Consistent marginals for the spin-(½, 1) XX sawtooth chain

Each cell n ∈ ℤ has spins aₙ and bₙ of lengths ½ and 1 (ħ = 1), and

H = Σₙ [−(aˣₙbˣₙ + aʸₙbʸₙ) − (bˣₙaˣₙ₊₁ + bʸₙaʸₙ₊₁) + 0.75 (aˣₙaˣₙ₊₁ + aʸₙaʸₙ₊₁)].

Bound the ground-state energy per cell, e, by requiring a cluster's density matrix to look translation invariant.

Gaps and percentages come from the printed, rounded numbers, unless stated otherwise.

On the consecutive sites a₁, b₁, a₂, b₂ (written a₁…b₂), sharing each term equally among its copies gives

K = −(1/2) (aˣ₁bˣ₁ + aʸ₁bʸ₁ + aˣ₂bˣ₂ + aʸ₂bʸ₂) − (bˣ₁aˣ₂ + bʸ₁aʸ₂) + (3/4) (aˣ₁aˣ₂ + aʸ₁aʸ₂),

whose translates add up to H. The sectors of K begin at −1.07824 for total Sᶻ = 0 (10 states), −1.018 for ±1 (8), −0.793 for ±2 (4) and 0 for ±3 (1). So e ≥ −1.0783 (bounds are verified and rounded outwards). Averaged over translations, the true state has the same reduced density matrix (marginal) on a₁b₁ and a₂b₂, and minimizing ⟨K⟩ under that condition raises the bound to −1.0516. To see what matters, each row below requires one more operator to have the same mean on all its copies in the cluster. Each was picked for its gain and simplicity, from up to 13 tried at that step.

operator | copies' means in the previous optimal density matrix | e ≥ | part of the full gain so far
aᶻₙbᶻₙ | −0.24, −0.10 | −1.0516 | 100%

The multipliers of these conditions add terms that cancel between translates. Rounded, they give the certificate

K′ = −0.5 (aˣ₁bˣ₁ + aʸ₁bʸ₁) − 0.5 (aˣ₂bˣ₂ + aʸ₂bʸ₂) − (bˣ₁aˣ₂ + bʸ₁aʸ₂) + 0.75 (aˣ₁aˣ₂ + aʸ₁aʸ₂) − 0.35 aᶻ₁bᶻ₁ + 0.35 aᶻ₂bᶻ₂.

The sectors of K′ begin at −1.05151 for total Sᶻ = 0, −1.048 for ±1, −0.966 for ±2 and 0 for ±3. So e ≥ −1.0516.

On b₁…b₃, equal shares give −1.0820, and equal marginals on b₁a₂b₂ and b₂a₃b₃ give −1.0348.

operator | copies' means in the previous optimal density matrix | e ≥ | part of the full gain so far | lost if only this row is dropped (from unrounded values)
aˣₙbˣₙ + aʸₙbʸₙ | 0.48, 0.67 | −1.0490 | 70% | 25%
(bᶻₙ)² | 0.34, 0.50, 0.29 | −1.0413 | 86% | 10%
bᶻₙaᶻₙ₊₁(bᶻₙ₊₁)² | −0.006, −0.033 | −1.0383 | 93% | 12%
(bₙ·bₙ₊₁)² | 1.003, 1.008 | −1.0379 | 93% | under 0.1%
aᶻₙbᶻₙ | −0.154, −0.142 | −1.0376 | 94% | 6%
bˣₙaˣₙ₊₁(bᶻₙ₊₁)² + bʸₙaʸₙ₊₁(bᶻₙ₊₁)² | 0.218, 0.209 | −1.0352 | 99% | 5%

Rounded, the multipliers of these conditions give

K″ = −0.92 (aˣ₂bˣ₂ + aʸ₂bʸ₂) − 0.08 (aˣ₃bˣ₃ + aʸ₃bʸ₃) − 0.5 (bˣ₁aˣ₂ + bʸ₁aʸ₂) − 0.5 (bˣ₂aˣ₃ + bʸ₂aʸ₃) + 0.75 (aˣ₂aˣ₃ + aʸ₂aʸ₃) − 0.02 (bᶻ₁)² − 0.3 (bᶻ₂)² + 0.32 (bᶻ₃)² + 0.46 bᶻ₁aᶻ₂(bᶻ₂)² − 0.46 bᶻ₂aᶻ₃(bᶻ₃)² + 0.08 (b₁·b₂)² − 0.08 (b₂·b₃)² − 0.42 aᶻ₂bᶻ₂ + 0.42 aᶻ₃bᶻ₃ + 0.54 [bˣ₁aˣ₂(bᶻ₂)² + bʸ₁aʸ₂(bᶻ₂)²] − 0.54 [bˣ₂aˣ₃(bᶻ₃)² + bʸ₂aʸ₃(bᶻ₃)²].

The lowest sectors of K″ begin at −1.0357 for total Sᶻ = 0, −1.0360 for ±1 and −0.969 for ±2. So e ≥ −1.0360. The last row's −1.0352 uses the multipliers before rounding, and the full −1.0348 uses all the conditions, in separate certificates.

Matrix-product states of bond dimension χ give e ≤ −1.000 (χ = 2), −1.009 (χ = 4), −1.010 (χ = 8) and −1.011 (χ = 16 to 32). The best product state found has −0.813, so the correlation energy is about 0.198. The table's three lower bounds impose no condition, equal means for the terms of H, and equal marginals. The gap from the third to −1.011 is given relative to the correlation energy.

best cluster tried of each length | states | no condition | terms of H | marginals | gap | time
a₁b₁a₂ | 12 | −1.240 | −1.240 | −1.240 | 116% | 0.04 s
a₁…b₂ | 36 | −1.0783 | −1.063 | −1.0516 | 21% | 0.08 s
b₁…b₃ | 108 | −1.0820 | −1.047 | −1.0348 | 12% | 0.1 s
a₁…b₃ | 216 | −1.063 | −1.032 | −1.027 | 8.1% | 0.3 s
b₁…b₄ | 648 | −1.048 | −1.026 | −1.023 | 6.1% | 2 s

Hence −1.023 ≤ e ≤ −1.011. The lower bound comes from the marginals on b₁…b₄, by a separate certificate that is not printed. On b₁…b₄, operators outside H close 20% of the gap left at −1.026.

uncertified mean | optimum on 4 spins | on 7 | trial state
aˣₙbˣₙ + aʸₙbʸₙ | 0.605 | 0.578 | 0.570
bˣₙaˣₙ₊₁ + bʸₙaʸₙ₊₁ | 0.605 | 0.578 | 0.570
aˣₙaˣₙ₊₁ + aʸₙaʸₙ₊₁ | 0.212 | 0.179 | 0.172
aᶻₙbᶻₙ | −0.144 | −0.143 | −0.142

The optimum has entropy under 0.01 bits on a₁…b₂ but 1.53 on a₁b₁, a drop that no translation-invariant state can have. On b₁…b₄ the drop is 0.75 bits.

With coefficient g on O = aˣₙaˣₙ₊₁ + aʸₙaʸₙ₊₁, equal marginals within a₁…b₃ and freshly optimized trial states with χ ≤ 16 give:

g | e ≥ | e ≤ | product state | gap | ⟨O⟩ at the optimum | in the trial state
0.375 | −1.100 | −1.080 | −0.906 | 11% | 0.207 | 0.196
0.75 | −1.027 | −1.011 | −0.813 | 8.1% | 0.184 | 0.172
1.125 | −0.964 | −0.952 | −0.726 | 5.3% | 0.152 | 0.141
1.5 | −0.9143 | −0.9069 | −0.7083 | 3.7% | 0.106 | 0.097
2.25 | −0.961 | −0.914 | −0.785 | 36% | −0.259 | −0.172